Li₄H¹²⁺ as a twisted bow tie: a lower bound from the local energy of a combination of Slater functions

An electron moves around these fixed nuclei, with positions (x, y, z) in bohr:
  1: charge 1 at (0, 0, 0)
  2: charge 3 at (0.2, 0, 0.435)
  3: charge 3 at (−0.2, 0, 0.435)
  4: charge 3 at (0, 0.2, −0.435)
  5: charge 3 at (0, −0.2, −0.435)
E is the ground-state energy. In atomic units, without the constant repulsion between the nuclei, H = −∇²/2 + V, where V is the sum over the nuclei of −(charge)/(distance from the nucleus). Write Δ for ∇².
A variational calculation with many Gaussians gives E ≈ −22.76 (computed). The task is to prove a lower bound without a basis set.

Terms that are alike share a coefficient, and are written as sums:
  Σ is over all the nuclei
  Σ_A is over nucleus 1
  Σ_B is over nuclei 2, 3, 4 and 5
  Σ_K is over the pairs (2, 3) and (4, 5), 0.40 apart
  Σ_L is over the pairs (1, 2), (1, 3), (1, 4) and (1, 5), 0.48 apart
  Σ_T is over the triples (1, 2, 3) and (1, 4, 5)
Inside a sum, a, b and d are the electron's distances from the first, second and third nucleus. So |∇a| = 1 and Δa = 2/a, and c = ∇a·∇b is the cosine of the angle between the directions to the two nuclei. Also r² = x² + y² + z².

For a positive function P, which may have cusps but no kink across a surface, the local energy of φ = P is
  W = Hφ/φ = V − ΔP/(2P).
For any state ψ, integration by parts gives ⟨ψ|H − W|ψ⟩ = ∫|∇ψ − ψ∇φ/φ|²/2 ≥ 0, so E ≥ inf W (Barta's inequality). If P is a linear combination of fixed functions, W ≥ a given bound is one linear constraint on the coefficients for each point, so the best bound comes from linear programs, and needs no integrals. Only a few constraints are active. Adding a multiple of f to P changes W at the rate ((V − W)f − Δf/2)/P. The sum of these rates, weighted by the active constraints' Lagrange multipliers, is the rate at which the best bound starts to change, so it gives the coefficient's sign. The exception is an f that outgrows P far away, as a negative coefficient would then make P negative. Limits are for ε → 0⁺. Where W diverges, the constraint is that its leading coefficient is not negative, and the rates are those of that coefficient. The rates use the printed coefficients. Multipliers and optimized values are only computed. The multipliers add up to 1, apart from those where W diverges, and negligible ones are left out. “Proved” means that P > 0 and W ≥ the bound were verified for all configurations by interval arithmetic on boxes, with 1/r as a coordinate far away, and with each pole bounded through its coefficient. Proved bounds are rounded down, and the gaps and their percentages come from the bounds and E as printed.

Far away, W tends to −k²/2 if P falls off as exp(−kr), so the bound can only approach E if k ≤ √(−2E) ≈ 6.75. Start with equal orbitals on all the nuclei, P = Σ(exp(−5.8a)). At a nucleus, W has a pole with coefficient 5.8/P minus the charge. For one nucleus of each kind:
  nucleus 1: P ≈ 1.249, coefficient 3.644
  nucleus 2: P ≈ 1.170, coefficient 1.957
No pole is negative, and E ≥ −30.7 is proved, which leaves a gap of 7.9 to the computed E. W is lowest at (0, 0, −0.31), 0.24 from nuclei 4 and 5, which is constraint (1).

Each new term comes from a scan of simple ones, with exponents and constants sized from the variational calculation. Every candidate in turn is added, with all the coefficients roughly optimized, and is set aside if that fails or makes them very large. One of the rest is picked by how close its bound comes to the computed E, with a penalty for a long formula. The other candidates shown are sampled afterwards, favouring those that gain, but leaving out any that beat it or nearly tie. Pairs of the candidates shown are tried too, though some may be skipped. A pair is kept only if it looks clearly better than those tried that include the term picked and have no tiny coefficient. The search also tries dropping a term that it added earlier. These tries are reported only when they are adopted.

Round 1. About 70 candidates are tried for a term βf, including these:
  f = Σ_L(exp(−5.8a − 2.9b)), Δf = Σ_L((−11.6/a − 5.8/b + 8.41(5 + 4c)) exp(−5.8a − 2.9b)).
  f = Σ_B(a exp(−5.8a)), Δf = Σ_B((2/a − 23.2 + 33.64a) exp(−5.8a)). It outgrows P far away, so β ≥ 0.
  f = Σ_T(exp(−2a − 2b − 2d)).
  f = exp(−5.8√(0.3 + r²)), Δf = (33.64r²/(0.3 + r²) + 5.8r²/((0.3 + r²)√(0.3 + r²)) − 17.4/√(0.3 + r²)) exp(−5.8√(0.3 + r²)).
  f = z² exp(−10√(0.1 + r²)), Δf = (2 + 100r²z²/(0.1 + r²) + 10r²z²/((0.1 + r²)√(0.1 + r²)) − 70z²/√(0.1 + r²)) exp(−10√(0.1 + r²)).
  f = Σ_K(ab exp(−5a − 5b)), Δf = Σ_K((2a/b + 2b/a − 10a(2 + c) − 10b(2 + c) + 2c + 50ab(1 + c)) exp(−5a − 5b)).
With all the coefficients optimized again:
  f | rate at (1) | best β | bound
  Σ_L(exp(−5.8a − 2.9b)) | 2.1 | 0.85 | −30.0
  Σ_B(a exp(−5.8a)) | 1.2 | 2.0 | −28.8
  Σ_T(exp(−2a − 2b − 2d)) | 4.9 | 11 | −25.6
  exp(−5.8√(0.3 + r²)) | 0.10 | 5.2 | −30.4
  z² exp(−10√(0.1 + r²)) | 0.054 | 49 | −28.7
  Σ_K(ab exp(−5a − 5b)) | 0.13 | 31 | −27.4
Keep Σ_T(exp(−2a − 2b − 2d)), so that P = Σ(exp(−5.8a)) + β Σ_T(exp(−2a − 2b − 2d)).
With β = 10, E ≥ −25.7 is proved, which leaves a gap of 2.9.
At the optimum, the active constraints are:
  (1) (0, 0.43, −0.04), 0.43 from nucleus 1: multiplier 1
  (2) (0.2 + ε, 0, 0.435), on nucleus 2: the coefficient of 1/ε in W, multiplier 0.36

Round 2. About 70 candidates are tried for a term γf, including these:
  f = Σ_A(a exp(−5.8a)), Δf = Σ_A((2/a − 23.2 + 33.64a) exp(−5.8a)). It outgrows P far away, so γ ≥ 0.
  f = Σ_K((a + b) exp(−2.9a − 2.9b)), Δf = Σ_K((2/a − 5.8(a + b)/a + 2/b − 5.8(a + b)/b − 11.6(1 + c) + 16.82(1 + c)(a + b)) exp(−2.9a − 2.9b)). It outgrows P far away, so γ ≥ 0.
  f = Σ_L(a² exp(−5.8b)), Δf = Σ_L((6 − 11.6a²/b + 33.64a² − 23.2ac) exp(−5.8b)). It outgrows P far away, so γ ≥ 0.
  f = Σ_L(exp(−5.8a − 2.9b)).
  f = Σ_A(a² exp(−5.8a)), Δf = Σ_A((6 − 34.8a + 33.64a²) exp(−5.8a)). It outgrows P far away, so γ ≥ 0.
With all the coefficients optimized again:
  f | rates at (1), (2) | weighted sum | best γ | bound
  Σ_A(a exp(−5.8a)) | 0.34, −0.031 | 0.33 | 3.9 | −24.62
  Σ_K((a + b) exp(−2.9a − 2.9b)) | 0.27, −0.12 | 0.23 | 2.6 | −25.12
  Σ_L(a² exp(−5.8b)) | −0.091, 0.18 | −0.026 | no gain (meaning under about 1% of what is left to gain)
  Σ_L(exp(−5.8a − 2.9b)) | −0.56, −0.033 | −0.57 | −1.3 | −24.62
  Σ_A(a² exp(−5.8a)) | 0.19, −0.015 | 0.18 | 9.7 | −24.34
Keep Σ_A(a² exp(−5.8a)), so that P = Σ(exp(−5.8a)) + β Σ_T(exp(−2a − 2b − 2d)) + γ Σ_A(a² exp(−5.8a)).
With γ = 10 and β = 6, E ≥ −24.35 is proved, which leaves a gap of 1.6.
At the optimum, the active constraints are:
  (1) (0, 0.31, −0.28), 0.19 from nucleus 4: multiplier 0.64
  (2) (0, 0, 0.6), 0.26 from nuclei 2 and 3: multiplier 0.36

Round 3. So far k = 5.8. Try other values in P = Σ(exp(−ka)) + β Σ_T(exp(−ka/3 − kb/3 − kd/3)) + γ Σ_A(a² exp(−ka)), with k/3 rounded up to two digits, optimizing the coefficients for each:
  k = 4.8: −26.64
  k = 5.3: −24.38
  k = 5.8: −24.34
  k = 6.3: −24.80
  k = 6.7: −25.92
So k stays at 5.8.

Round 4. About 70 candidates are tried for a term δf, including these:
  f = Σ_K((a + b) exp(−2.9a − 2.9b)).
  f = Σ_L(exp(−5.8a − 2.9b)).
  f = Σ_L(exp(−10a − 10b)), Δf = Σ_L((−20/a − 20/b + 200 + 200c) exp(−10a − 10b)).
  f = Σ_B(exp(−5.8a)/(0.3 + a)), Δf = Σ_B((−11.6/(a(0.3 + a)) + 33.64/(0.3 + a) − 2/(a(0.3 + a)²) + 11.6/(0.3 + a)² + 2/(0.3 + a)³) exp(−5.8a)).
With all the coefficients optimized again:
  f | rates at (1), (2) | weighted sum | best δ | bound
  Σ_K((a + b) exp(−2.9a − 2.9b)) | 0.095, 0.28 | 0.16 | 0.62 | −24.28
  Σ_L(exp(−5.8a − 2.9b)) | −0.44, −0.47 | −0.45 | −1.3 | −23.92
  Σ_L(exp(−10a − 10b)) | −0.039, −0.034 | −0.037 | −3.1 | −24.24
  Σ_B(exp(−5.8a)/(0.3 + a)) | −0.28, −4.7 | −1.9 | −0.047 | −24.25
Keep Σ_L(exp(−5.8a − 2.9b)), so that P = Σ(exp(−5.8a)) + β Σ_T(exp(−2a − 2b − 2d)) + γ Σ_A(a² exp(−5.8a)) + δ Σ_L(exp(−5.8a − 2.9b)).
With δ = −1.3, γ = 6 and β = 7.5, E ≥ −23.96 is proved, which leaves a gap of 1.2.
At the optimum, the active constraints are:
  (1) (0.327, 0, 0.245), 0.23 from nucleus 2: multiplier 0.84
  (2) (0, 0.16, −0.02), 0.16 from nucleus 1: multiplier 0.16

Round 5. About 70 candidates are tried for a term ηf, including these:
  f = Σ_A(a exp(−5.8a)).
  f = Σ_L((a² − b²) exp(−10a)), Δf = Σ_L((−60a + 20b²/a + 100a² − 100b² + 40bc) exp(−10a)).
  f = Σ_L(ab exp(−5a − 5b)), Δf = Σ_L((2a/b + 2b/a − 10a(2 + c) − 10b(2 + c) + 2c + 50ab(1 + c)) exp(−5a − 5b)).
  f = exp(−10√(0.3 + r²)), Δf = (100r²/(0.3 + r²) + 10r²/((0.3 + r²)√(0.3 + r²)) − 30/√(0.3 + r²)) exp(−10√(0.3 + r²)).
  f = Σ_K(exp(−2.9a − 2.9b)/(a + b)), Δf = Σ_K((−5.8/(a(a + b)) − 5.8/(b(a + b)) + 16.82(1 + c)/(a + b) − 2/(a(a + b)²) − 2/(b(a + b)²) + 11.6(1 + c)/(a + b)² + 4(1 + c)/(a + b)³) exp(−2.9a − 2.9b)).
With all the coefficients optimized again:
  f | rates at (1), (2) | weighted sum | best η | bound
  Σ_A(a exp(−5.8a)) | 0.028, 0.39 | 0.086 | 0.52 | −23.90
  Σ_L((a² − b²) exp(−10a)) | 0.38, −0.62 | 0.22 | 0.25 | −23.89
  Σ_L(ab exp(−5a − 5b)) | 0.030, 0.066 | 0.036 | 8.1 | −23.75
  exp(−10√(0.3 + r²)) | −0.0028, 0.030 | 0.0024 | no gain
  Σ_K(exp(−2.9a − 2.9b)/(a + b)) | −1.5, −1.2 | −1.5 | −0.11 | −23.78
Keep Σ_L(ab exp(−5a − 5b)), so that P = Σ(exp(−5.8a)) + β Σ_T(exp(−2a − 2b − 2d)) + γ Σ_A(a² exp(−5.8a)) + δ Σ_L(exp(−5.8a − 2.9b)) + η Σ_L(ab exp(−5a − 5b)).
With η = 8, δ = −1, γ = 4 and β = 5.7, E ≥ −23.77 is proved, which leaves a gap of 1.0.

Round 6. About 70 candidates are tried for a term ζf, including these:
  f = Σ_L((a + b)² exp(−2.9a − 2.9b)), Δf = Σ_L((4(a + b)/a − 5.8(a + b)²/a + 4(a + b)/b − 5.8(a + b)²/b + 4(1 + c) − 23.2(1 + c)(a + b) + 16.82(1 + c)(a + b)²) exp(−2.9a − 2.9b)).
  f = Σ_L(exp(−4.64a − 1.16b)), Δf = Σ_L((−9.28/a − 2.32/b + 1.3456(17 + 8c)) exp(−4.64a − 1.16b)).
  f = Σ_B(exp(−10a)), Δf = Σ_B((100 − 20/a) exp(−10a)).
  f = Σ_L((a − b) exp(−5.8a)), Δf = Σ_L((2/a − 11.6(a − b)/a − 2/b + 11.6(c − 1) + 33.64(a − b)) exp(−5.8a)).
With all the coefficients optimized again:
  f | best ζ | bound
  Σ_L((a + b)² exp(−2.9a − 2.9b)) | no gain
  Σ_L(exp(−4.64a − 1.16b)) | −0.16 | −23.72
  Σ_B(exp(−10a)) | −0.14 | −23.58
  Σ_L((a − b) exp(−5.8a)) | −0.070 | −23.74
Keep Σ_B(exp(−10a)), so that P = Σ(exp(−5.8a)) + β Σ_T(exp(−2a − 2b − 2d)) + γ Σ_A(a² exp(−5.8a)) + δ Σ_L(exp(−5.8a − 2.9b)) + η Σ_L(ab exp(−5a − 5b)) + ζ Σ_B(exp(−10a)).
With ζ = −0.14, η = 9, δ = −0.86, γ = 2.6 and β = 3.9, E ≥ −23.6 is proved, which leaves a gap of 0.84.

So far, P = Σ(exp(−5.8a)) + 3.9 Σ_T(exp(−2a − 2b − 2d)) + 2.6 Σ_A(a² exp(−5.8a)) − 0.86 Σ_L(exp(−5.8a − 2.9b)) + 9 Σ_L(ab exp(−5a − 5b)) − 0.14 Σ_B(exp(−10a))
gives E ≥ −23.6. The gap is 3.7% of the binding energy, −E.

The search went further. Those steps are left out, as each gained little or was not proved, but they did lead to a better bound. The best one proved is E ≥ −23.48, which leaves a gap of 0.72, and comes from
  P = Σ(exp(−5.8a)) + 3.5 Σ_T(exp(−2a − 2b − 2d)) + 2.2 Σ_A(a² exp(−5.8a)) − 0.78 Σ_L(exp(−5.8a − 2.9b)) + 10 Σ_L(ab exp(−5a − 5b)) − 0.15 Σ_B(exp(−10a)) − 2 exp(−10√(0.1 + r²)).